Weighted cluster bounds for the spinless model with two repulsions on the sodalite net at n = 1/4

Spinless fermions move on an infinite three-dimensional lattice with sites A, B, C, D, E and F in each cell. Each cell's bonds, with the far end's cell offset in brackets, are of two types:
  α: A–B, A–C, B–D, C–E, D–F, E–F, A–E(1,0,0), B–F(1,0,0), C–B(0,1,0), E–D(0,1,0), D–A(0,0,1), F–C(0,0,1), with t = 1, V = 6
  β (farther pairs): A–F(1,0,0), B–E(1,0,0), C–D(0,1,0), E–B(0,1,0), D–C(0,0,1), F–A(0,0,1), with t = 0, V = 3
Each site has six bonds.

  H = Σ_bonds [−t T_ij + V n_i n_j],

with T_ij = c†_i c_j + h.c. and n_i = c†_i c_i. There are n = 1/4 fermions per site, or 3/2 per cell, and e is the ground-state energy per site. How well do clusters of 2 to 14 sites bound e from below?

Bounds are rounded outwards (lower ones down, upper ones up), and a tiny safety margin can shift even round values. Unless stated otherwise, gaps and percentages come from the printed numbers.

Single bonds. Sharing each site's terms equally among its bonds writes H − μ Σ n_i, with μ = −6, as a sum of two-site operators h.
  α, 12 per cell: h = −T_12 + 6 n_1 n_2 + (n_1 + n_2). With N = 0 to 2 fermions the lowest levels are 0, 0 and 8.
  β, 6 per cell: h = 3 n_1 n_2 + (n_1 + n_2). The levels are 0, 1 and 5.
A cell has ⟨Σ n_i⟩ = 1.5, so e ≥ [12 × (0) + 6 × (0) − 6 × 1.5]/6 = −1.5000.

Upper bounds come from trial states. Uncorrelated sites, filled at random, have energy 0.9375. A Hartree–Fock state in a doubled cell (densities that differ by up to 0.80 on equivalent sites) gives e ≤ −0.2086. Separate rods holding 2/3 of the bonds, in matrix-product states of bond dimension 50, give e ≤ −0.1225. A gap is the distance from a lower bound to −0.2086, relative to the energy 0.9375 + 0.2086 = 1.1461 gained over the uncorrelated sites.

Anderson's clusters. Averaging a ground state over the lattice's symmetries keeps its energy and gives equivalent terms equal means. All sites are equivalent. So if a cluster operator h has the same total coefficient, for each type of term, as one cell of H − μ Σ n_i, then 6e − 1.5μ = ⟨h⟩, which is at least the lowest level λ of h over all sectors of particle number. Each bound has its own best μ, and a cluster's means refer to a mixture of the lowest states of h with the right density. The table gives the lower bound on e when each total is shared equally, and when the shares are optimized. Sites are named by position, so B100 is site B of cell (1,0,0).
row | sites | shape | bonds | largest sector | equal weights | optimized | gap | seconds
(a) | A000 B000 E100 | triangle | 2α 1β | 3 | −1.0607 | −1.0001 | 69% | <0.1
(b) | A000 B000 E100 F100 | complete graph | 4α 2β | 6 | −1.0001 | −1.0001 | 69% | <0.1
(c) | A000 B000 C000 E100 F100 | four triangles, one dangling site | 5α 2β | 10 | −0.8159 | −0.6981 | 43% | <0.1
(d) | A000 B000 C100 E100 F100 D110 | five triangles | 6α 3β | 20 | −0.7106 | −0.5709 | 32% | <0.1
(e) | A000 B000 C100 E100 F100 B110 D110 | eight triangles | 8α 4β | 35 | −0.7499 | −0.5488 | 30% | <0.1
(f) | A000 B000 C000 E000 B010 D010 E100 F100 | eight triangles | 9α 4β | 70 | −0.8689 | −0.6359 | 37% | <0.1
(g) | A000 B000 C000 C100 E100 F100 B110 D110 | eight triangles, one dangling site | 9α 4β | 70 | −0.7566 | −0.5205 | 27% | 0.1
(h) | A010 B010 E100 B110 D110 E110 F110 A111 C111 | nine triangles | 10α 5β | 126 | −0.7090 | −0.4862 | 24% | 0.2
(i) | A010 B010 C100 E100 B110 D110 E110 F110 A111 C111 | twelve triangles | 12α 6β | 252 | −0.7120 | −0.4716 | 23% | 0.3
(j) | A000 B000 C000 D000 E000 F000 A001 C001 B010 D010 E100 F100 | twelve triangles, 6-ring | 15α 6β | 924 | −0.7635 | −0.5526 | 30% | 0.5
(k) | A000 B000 A001 D100 E100 F100 A101 C101 E101 F101 B111 D111 | 13 triangles | 14α 7β | 924 | −0.6963 | −0.4550 | 21% | 1
(l) | A000 B000 C000 A010 B010 C100 E100 F100 B110 D110 E110 F110 A111 C111 | 16 triangles, 6-ring | 18α 8β | 3432 | −0.6449 | −0.4391 | 20% | 4
With equal weights (e), (f), (g), (i) and (j) each lose to some smaller cluster. Optimized, (d) with 6 sites beats every equal-weight row.

Number the sites as listed, from 1. Row (a) has bonds α 12 13, β 23. Its optimized weights, at μ = −4, round to
  h = −12(T_12 + T_13)/2 + 72(n_1 n_2 + n_1 n_3)/2 + 18 n_2 n_3 + 12 n_1 + 12(n_2 + n_3)/2.
With 0, 1, 2, … fermions the lowest levels are about 0.000, 0.000, 27.30, 114.00. The proved minimum gives e ≥ [−0.0001 − 4 × 1.5]/6 ≥ −1.0001.

Row (c) has bonds α 12 13 14 25 45, β 15 24. Its optimized weights, at μ = 3.16, round to
  h = −2.32(T_12 + T_14)/2 − 7.37 T_13 − 2.31(T_25 + T_45)/2 + 55.5(n_1 n_2 + n_1 n_4)/2 − 2.23 n_1 n_3 + 18.73(n_2 n_5 + n_4 n_5)/2 + 12.71 n_1 n_5 + 5.29 n_2 n_4 − 2.06 n_1 − 13.58(n_2 + n_4)/2 + 2.63 n_3 − 5.95 n_5.
The levels are about 0.00, −8.928, −8.934, −7.33, 6.19, 71.04. The proved minimum gives e ≥ [−8.9336 + 3.16 × 1.5]/6 ≥ −0.6990. A separate certificate, not shown, has less rounded coefficients, and its own minimum over all particle numbers gives −0.6981.

Row (d) has bonds α 12 14 25 34 45 46, β 15 24 36. Its optimized weights, at μ = 3.01, round to
  h = −0.98(T_12 + T_25)/2 − 1.95(T_14 + T_45)/2 − 9.07(T_34 + T_46)/2 + 13.9(n_1 n_2 + n_2 n_5)/2 + 56.96(n_1 n_4 + n_4 n_5)/2 + 1.14(n_3 n_4 + n_4 n_6)/2 + 5.35 n_1 n_5 + 13.96 n_2 n_4 − 1.31 n_3 n_6 − 12.97(n_1 + n_5)/2 − 5.38 n_2 + 2.16(n_3 + n_6)/2 − 1.87 n_4.
The levels are about 0.00, −7.936, −7.945, −7.948, −7.74, 1.11, 71.94. The proved minimum gives e ≥ [−7.9484 + 3.01 × 1.5]/6 ≥ −0.5723. A separate certificate with less rounded coefficients gives −0.5709.

Row (h) has bonds α 12 16 27 35 45 57 58 67 79 89, β 17 26 34 59 78. In its certificate, at μ = 2.68, h is the sum over rows of the coefficient times the average of the operators.
operators | equal share | mean at equal shares (uncertified) | optimized coefficient, rounded
T_ij on α bonds, total −12:
  T_12, T_16 | 1/5 | 0.65 | 0
  T_27, T_67 | 1/5 | 0.23 | −2.6
  T_35, T_45 | 1/5 | 0.45 | −2.95
  T_57 | 1/10 | 0.15 | −3.85
  T_58 | 1/10 | 0.47 | −0.62
  T_79 | 1/10 | 0.14 | −1.76
  T_89 | 1/10 | 0.43 | −0.22
n_i n_j on α bonds, total 72:
  n_1 n_2, n_1 n_6 | 1/5 | 0.0002 | 4.01
  n_2 n_7, n_6 n_7 | 1/5 | 0.004 | 22.45
  n_3 n_5, n_4 n_5 | 1/5 | 0.002 | 11.79
  n_5 n_7 | 1/10 | 0.01 | 14.49
  n_5 n_8 | 1/10 | 0.01 | 9.19
  n_7 n_9 | 1/10 | 0.004 | 6.17
  n_8 n_9 | 1/10 | 0.0004 | 3.9
n_i n_j on β bonds, total 18:
  n_1 n_7 | 1/5 | 0.01 | 6.69
  n_2 n_6 | 1/5 | 0.00 | 1.55
  n_3 n_4 | 1/5 | 0.00 | −0.3
  n_5 n_9 | 1/5 | 0.02 | 4.84
  n_7 n_8 | 1/5 | 0.01 | 5.22
n_i, total −16.08:
  n_1 | 1/9 | 0.41 | −2.33
  n_2, n_6 | 2/9 | 0.26 | −4.14
  n_3, n_4 | 2/9 | 0.23 | −0.06
  n_5 | 1/9 | 0.32 | −0.83
  n_7 | 1/9 | 0.08 | −2.71
  n_8 | 1/9 | 0.26 | −3.25
  n_9 | 1/9 | 0.20 | −2.76
The levels are about 0.00, −6.933, −6.938, −6.944, −6.940, −6.924, −5.61, −3.87, 20.39, 73.92. The proved minimum gives e ≥ [−6.9440 + 2.68 × 1.5]/6 ≥ −0.4874. A separate certificate with less rounded coefficients gives −0.4862. Equal weights let ⟨T_12⟩ exceed ⟨T_79⟩ by 0.51, and the optimum brings both to about 0.34.

Reweighting (h) gains 0.2228, or 45% of its gap at equal weights. By the unrounded bounds of separate runs, reweighting only T_ij gives 60% of that gain, only n_i gives 23% and only n_i n_j gives 11%. Reweighting all but T_ij gives 54%, all but n_i gives 87% and all but n_i n_j gives 74%.

The gap 0.2776 of (h) splits among the terms of H by the difference of their uncertified means:
term | coefficient per site | mean in the bound | in the best trial state | part of the gap
T_ij on α bonds | −2 | 0.33733 | 0.19846 | 0.2777
n_i n_j on α bonds | 12 | 0.00736 | 0.00931 | 0.0234
n_i n_j on β bonds | 3 | 0.03339 | 0.02553 | −0.0236
These approximate parts add up to 0.2775.

Result: −0.4391 ≤ e ≤ −0.2086, a gap of 20%. The lower bound comes from row (l), by a separate certificate that is not shown.